O(3) quantum rotors on the pyrochlore lattice

Each site of the infinite pyrochlore lattice (corner-sharing tetrahedra) has a unit vector n with 3 components, whose squared angular momentum L² has levels l(l + 1). A site has 6 neighbours.
H = ½ Σ L_i² − (3/2) Σ_⟨ij⟩ n_i·n_j.
Bound the ground-state energy per site, e.

Bounds are rounded outwards (lower ones down, upper ones up). Gaps come from the printed bounds.

Write the coupling as −(9/2)n·γn, where the matrix γ has 1/6 on bonds. Then −1 ≤ γ ≤ 1, and dropping L² gives e ≥ −9/2. Next give each bond the share |γ_ij| of its ends' kinetic energy. Its ground state is rotation invariant, and there it is |γ_ij| times the pendulum L² − 9 cos θ, with cos θ = n_i·n_j, which is tridiagonal on the zonal harmonics C_l, since cos θ C_l = ((l + 1)C_(l+1) + l C_(l−1))/(2l + 1). Its off-diagonal entries are negative, so putting any positive numbers in place of the C_l bounds it by the least ratio of a row's value to its C_l. Successive ratios C_l/C_(l−1) = 0.586, 0.36, 0.235, 0.163, 0.135, 1, 1, … give at least −5.281. The shares add up to ½ per site, so e ≥ −2.641.

Completing a square gives L_i² ≥ div F_i − F_i² for any tangent field F_i. For a matrix B = b(γ), let F_i be the part of (Bn)_i tangent to the sphere, and s = n_i·(Bn)_i. Then L_i² ≥ 2(B_ii − s) + s² − (Bn)_i², and s² − 2s ≥ −1. What is left of H is a quadratic form in unit vectors, which its extreme eigenvalue bounds, so
e ≥ tr b − 1/2 − ½ max(b² + 9γ),
with the trace taken per site and the maximum over −1 ≤ γ ≤ 1. Closed walks give tr γ² = 6/6² = 1/6, tr γ³ = 12/6³ = 1/18, tr γ⁴ = 78/6⁴, tr γ⁵ = 300/6⁵ and tr γ⁶ = 1512/6⁶, while tr γ = 0.
b = 2.43 − 1.85γ has tr b = 2.43 and b² + 9γ = 5.9049 + 0.009γ + 3.4225γ² ≤ 9.337, so e ≥ −2.739.
b = 2.98 − 1.75γ − 1.06γ² has tr b ≈ 2.80333 and b² + 9γ = 8.8804 − 1.43γ − 3.2551γ² + 3.71γ³ + 1.1236γ⁴ ≤ 9.029, so e ≥ −2.212.
b = 3 − 1.56γ − 0.81γ² − 0.49γ³ has tr b ≈ 2.83778 and b² + 9γ = 9 − 0.36γ − 2.4264γ² − 0.4128γ³ + 2.1849γ⁴ + 0.7938γ⁵ + 0.2401γ⁶ ≤ 9.02, so e ≥ −2.173.
The spherical model's b = √(9 − 9γ) has tr b ≥ 2.9099 by Gauss quadrature, so e ≥ −2.091, which is the spin-wave energy less 1/2.

From above, independent rotors with |ψ|² = exp(κ cos θ) have ⟨cos θ⟩ = m(κ) = coth κ − 1/κ and energy ¼κm − (9/2)m². At κ = 5.4, m = 0.81486 and e ≤ −1.887. The bound from a Jastrow state, |ψ|² = exp(−0.46 × potential energy), is only −0.438. If |ψ|² is the distribution of the directions of correlated Gaussian vectors, the bound is only −1.371.

The table collects the lower bounds, by the degree of b. Gaps to −1.887 are relative to the best trial state's |e|, 1.887.
method | e ≥ | gap | seconds
single bonds | −2.641 | 40% | –
degree 1 | −2.739 | 45% | 0.006
degree 2 | −2.212 | 17% | 0.01
degree 3 | −2.173 | 15% | 0.01
degree 5 | −2.107 | 12% | 0.02
degree 8 | −2.094 | 11% | 0.09
square root | −2.091 | 11% | 0.1
So −2.091 ≤ e ≤ −1.887. Second-order perturbation theory gives −(3 × 9/4)/6 ≈ −1.125, above a trial state. Spin waves give −9/2 + 2.910 ≈ −1.59, above a trial state.

With the coupling scaled, and the better lower bound's gap relative to the size of the upper bound:
factor | e ≥ (bonds) | e ≥ (square root) | e ≤ | state | gap
1/8 | −0.0989 | −0.0320 | −0.0163 | Jastrow | 96%
1/4 | −0.342 | −0.171 | −0.063 | Gaussian | 171%
1/2 | −1.018 | −0.693 | −0.527 | product | 31%
2 | −6.261 | −5.385 | −5.140 | product | 4.8%
4 | −14.03 | −12.69 | −12.37 | product | 2.6%
16 | −63.81 | −60.87 | −60.37 | product | 0.83%